First hole band in a continuum model of twisted bilayer MoTe₂ at 2°

Take a moiré period of 10.1 nm and a mass of 0.6 mₑ, rounded so that a wave p = (h, j), in reciprocal vectors 60° apart, costs 33|p|² = 33(h² + hj + j²) meV. Summing over g = (1, 0), (−1, 1), (0, −1), and with illustrative couplings, one valley's holes see −30 Σ cos(g·r + 108°) in layer 1 and −30 Σ cos(g·r − 108°) in layer 2. Tunnelling out of layer 2 multiplies by −9 Σ exp(iq·r), over q = (−1/3, −1/3), (2/3, −1/3), (−1/3, 2/3). Bloch vector k has p = k + G + K in layer 1 and k + G − K in layer 2, with K = (1/3, 1/3). G is any reciprocal vector. With bands E₁(k) ≤ E₂(k) ≤ …, bound the first one's width W and the gap Δ = min E₂ − max E₁, and test whether the band is topological.

Bounds not marked as approximate are rounded outwards (lower ones down, upper ones up), scaled squared distances up and margins down. Percentages and bounds on W and Δ come from the printed numbers.

The potential is at least −88.1 and the tunnelling at most 27 in norm, so H ≥ 33|p|² − 115.1. Using that on the waves beyond a cutoff, in the Schur complement, gives a lower matrix to set against Ritz's. At Γ and ±K, combine each wave with its turns by 120°, which takes (1, 0) to (−1, 1), and by 240°, weighted by 1, ωᵐ and ω²ᵐ, with ω = exp(2πi/3). H conserves this rotation index m, and the waves with |p|² ≤ 1/3 give these small matrices:

k | m | layer: diagonal entry | size of coupling | lowest level ≤ | with more waves
Γ | 0 | 1: 11 − 30 cos 108° ≈ 20.271; 2: 11 − 30 cos 108° ≈ 20.271 | 18 | 2.271 | [−5.497, −5.496]
Γ | 1 | 1: 11 − 30 cos 228° ≈ 31.074; 2: 11 − 30 cos 228° ≈ 31.074 | 9 | 22.074 | [−5.015, −5.014]
Γ | 2 | 1: 11 − 30 cos 348° ≈ −18.344; 2: 11 − 30 cos 348° ≈ −18.344 | 9 | −27.344 | [−40.675, −40.674]
K | 0 | 1: 11 − 30 cos 108° ≈ 20.271; 2: 0 | 9√3 | −8.458 | [−39.767, −39.766]
K | 1 | 1: 11 − 30 cos 348° ≈ −18.344 | – | −18.344 | [−39.315, −39.314]
K | 2 | 1: 11 − 30 cos 228° ≈ 31.074 | – | 31.074 | [−2.087, −2.086]

Inversion with the layers swapped gives −K the levels of K, with the same m. In the whole zone |k| ≤ 1/√3, and one lower matrix serves for all levels below −36 if the omitted waves lie higher:

waves | omitted waves at least | upper − lower for E₁ and E₂ at the corners
24 | 33(√(13/3) − 1/√3)² − 115.1 ≈ −40 | no bound
42 | 33(√(19/3) − 1/√3)² − 115.1 ≈ 9 | up to about 2.5
72 | 33(√(31/3) − 1/√3)² − 115.1 ≈ 114 | up to about 0.038
108 | 33(√(49/3) − 1/√3)² − 115.1 ≈ 281 | up to about 0.00033

The symmetry k → −k, the rotations and a mirror with complex conjugation leave 1/12 of the zone, a triangle with corners Γ = (0, 0), M = (1/2, 0) and K = (1/3, 1/3). Cut it into cells, and let μ ≤ E₁ be the lower matrix's least eigenvalue. For any point c, μ − 33|k − c|² is concave in k, so its least value at the corners bounds the whole cell. With rounded entries, four triangles give E₁ ≥ −41.097:

corners | μ there | c | 33 × squared distance to c | least difference
Γ, (1/4, 0), (1/12, 1/12) | −40.675, −40.450, −40.600 | (0.11, 0) | 0.400, 0.647, 0.180 | −41.097
(1/12, 1/12), (1/4, 0), (1/6, 1/6) | −40.600, −40.450, −40.374 | (0.15, 0.07) | 0.124, 0.261, 0.371 | −40.745
(1/6, 1/6), M, K | −40.374, −40.028, −39.767 | (0.31, 0.15) | 0.609, 0.994, 1.269 | −41.036
(1/4, 0), M, (1/6, 1/6) | −40.450, −40.028, −40.374 | (0.31, 0.07) | 0.420, 0.915, 0.530 | −40.943

From above, freeze each cell's lowest state at its centre. Its energy is convex in k, so the corners prove E₁ ≤ −38.786, as the two worst cells each keep the better bound that the same test gave on a larger cell, from which they were cut:

corners | frozen state's energy there | bound kept from a larger cell
Γ, (1/4, 0), (1/6, 1/6) | −39.791, −40.176, −39.896 | –
(1/6, 1/6), (1/3, 1/12), K | −39.857, −39.895, −38.674 | −38.786 on (1/6, 1/6), M, K
(1/4, 0), M, (1/6, 1/6) | −40.165, −38.942, −39.882 | –
(1/3, 1/12), M, K | −39.828, −39.527, −38.769 | −38.786 on (1/6, 1/6), M, K

E₂ is bounded from below like E₁, after adding to the lower matrix a large multiple of the projector on the centre's lowest state, which has rank one. Conversely, E₁ ≤ −40.67463 at Γ, E₁ ≥ −39.76639 at K and E₂ ≤ −39.31458 at K, so Δ ≤ 0.45181 and W ≥ 0.90824. The slack is the distance to that, as a share of it. Now bisect the worst cell repeatedly, each half keeping its parent's bound if that is better. Here the corner values and distances aren't rounded.

triangles, at most | min E₁ ≥ | max E₁ ≤ | min E₂ ≥ | W ≤ | slack | time
4 | −41.084 | −38.786 | −39.960 | 2.298 | 153% | 0.4 s
16 | −40.684 | −39.704 | −39.341 | 0.980 | 7.9% | 2.2 s
64 | −40.67466 | −39.76614 | −39.31468 | 0.90852 | 0.031% | 7.7 s

So 0.90824 ≤ W ≤ 0.90852 and 0.45146 ≤ Δ ≤ 0.45181 meV. The band is isolated, with Δ/W ≥ 0.49, and has m = 2, 0 and 0 at Γ, K and −K. Up to sign, their sum is the Chern number modulo 3, so it isn't zero.

As the bias (half of which is added to layer 1, and half taken from the last layer) varies from its 0 meV, these are the lowest state's m and the least margin by which it lies below the next:

bias | Γ | K | −K
0 | 2, by 2.8 | 0, by 0.45 | 0, by 0.45
5 | 2, by 5.6 | 0, by 5.3 | 1, by 4.4
15 | 2, by 15 | 0, by 15 | 1, by 14
40 | 2, by 39 | 0, by 39 | 1, by 35
80 | 2, by 40 | 0, by 44 | 1, by 40

So bands 1 and 2 touch at −K between 0 and 5.